Consistent marginals for the spin-½ Heisenberg J₁–J₂ chain

Each site n ∈ ℤ has a spin Sₙ of length ½ (ħ = 1), and

H = Σₙ [Sₙ·Sₙ₊₁ + 2 Sₙ·Sₙ₊₂].

Bound the ground-state energy per site, e, by requiring a cluster's density matrix to look translation invariant.

Gaps and percentages come from the printed, rounded numbers.

On S₁…S₅, sharing each term equally among its copies gives

K = (1/4) (S₁·S₂ + S₂·S₃ + S₃·S₄ + S₄·S₅) + (2/3) (S₁·S₃ + S₂·S₄ + S₃·S₅),

whose translates add up to H. The sectors of K begin at −(15 + √178)/24 ≈ −1.181 for total spin ½ (5 multiplets), −0.469 for 3/2 (4) and 0.75 for 5/2 (1). So e ≥ −1.181 (bounds are verified and rounded outwards). Averaged over translations, the true state has the same reduced density matrix (marginal) on S₁…S₄ and S₂…S₅, and minimizing ⟨K⟩ under that condition raises the bound to −1.014. To see what matters, each row below requires one more operator to have the same mean on all its copies in the cluster. Each was picked for its gain and simplicity, from up to 13 tried at that step.

operator | copies' means in the previous optimal density matrix | e ≥ | part of the full gain so far
Sₙ·Sₙ₊₂ | −0.49, −0.74, −0.49 | −1.040 | 84%
Sₙ·Sₙ₊₁ | −0.15, 0.03, 0.03, −0.15 | −1.014 | 100%

The multipliers of these conditions add terms that cancel between translates. Rounded, they give the certificate

K′ = 0.17 S₁·S₂ + 0.33 S₂·S₃ + 0.33 S₃·S₄ + 0.17 S₄·S₅ + 0.99 S₁·S₃ + 0.02 S₂·S₄ + 0.99 S₃·S₅.

The sectors of K′ begin at −1.0155 for total spin ½, −1.008 for 3/2 and 0.75 for 5/2. So e ≥ −1.016. The last row's −1.014 uses the multipliers before rounding, in a separate certificate.

Matrix-product states of bond dimension χ give e ≤ −0.694 (χ = 2), −0.867 (χ = 4), −0.884 (χ = 8), −0.895 (χ = 16) and −0.898 (χ = 32). The best product state found has −0.516, so the correlation energy is about 0.382. The table's three lower bounds impose no condition, equal means for the terms of H, and equal marginals. The gap from the third to −0.898 is given relative to the correlation energy.

cluster | states | no condition | terms of H | marginals | gap | time
S₁S₂S₃ | 8 | −1.5 | −1.5 | −1.5 | 158% | 0.3 s
S₁…S₄ | 16 | −1.514 | −1.5 | −1.5 | 158% | 0.02 s
S₁…S₅ | 32 | −1.181 | −1.014 | −1.014 | 30% | 0.03 s
S₁…S₆ | 64 | −1.101 | −1.013 | −1.013 | 30% | 0.04 s
S₁…S₇ | 128 | −1.057 | −1.008 | −1.007 | 29% | 0.05 s
S₁…S₈ | 256 | −1.093 | −1.007 | −1.007 | 29% | 0.08 s
S₁…S₉ | 512 | −1.028 | −0.94801 | −0.943 | 12% | 0.3 s
S₁…S₁₀ | 1024 | −1.014 | −0.947 | −0.943 | 12% | 3 s

Hence −0.943 ≤ e ≤ −0.898. The lower bound comes from the marginals on S₁…S₁₀, by a separate certificate that is not printed. On S₁…S₁₀, operators outside H close 8% of the gap left at −0.947.

uncertified mean | optimum on 5 spins | on 10 | trial state
Sₙ·Sₙ₊₁ | −0.031 | −0.019 | −0.034
Sₙ·Sₙ₊₂ | −0.491 | −0.462 | −0.432

The optimum has entropy 2.20 bits on S₁…S₅ but 2.41 on S₁…S₄, a drop that no translation-invariant state can have. On S₁…S₁₀ the drop is 0.32 bits.

With coefficient g on O = Sₙ·Sₙ₊₂, equal marginals within S₁…S₈ and freshly optimized trial states with χ ≤ 16 give:

g | e ≥ | e ≤ | product state | gap | ⟨O⟩ at the optimum | in the trial state
0.5 | −0.375001 | −0.374999 | −0.187500 | 0.0011% | 0.002 | 0.000
1 | −0.517 | −0.485 | −0.281 | 16% | −0.471 | −0.356
2 | −1.007 | −0.895 | −0.516 | 30% | −0.496 | −0.433
3 | −1.504 | −1.331 | −0.760 | 30% | −0.499 | −0.438
4 | −2.003 | −1.771 | −1.008 | 30% | −0.499 | −0.440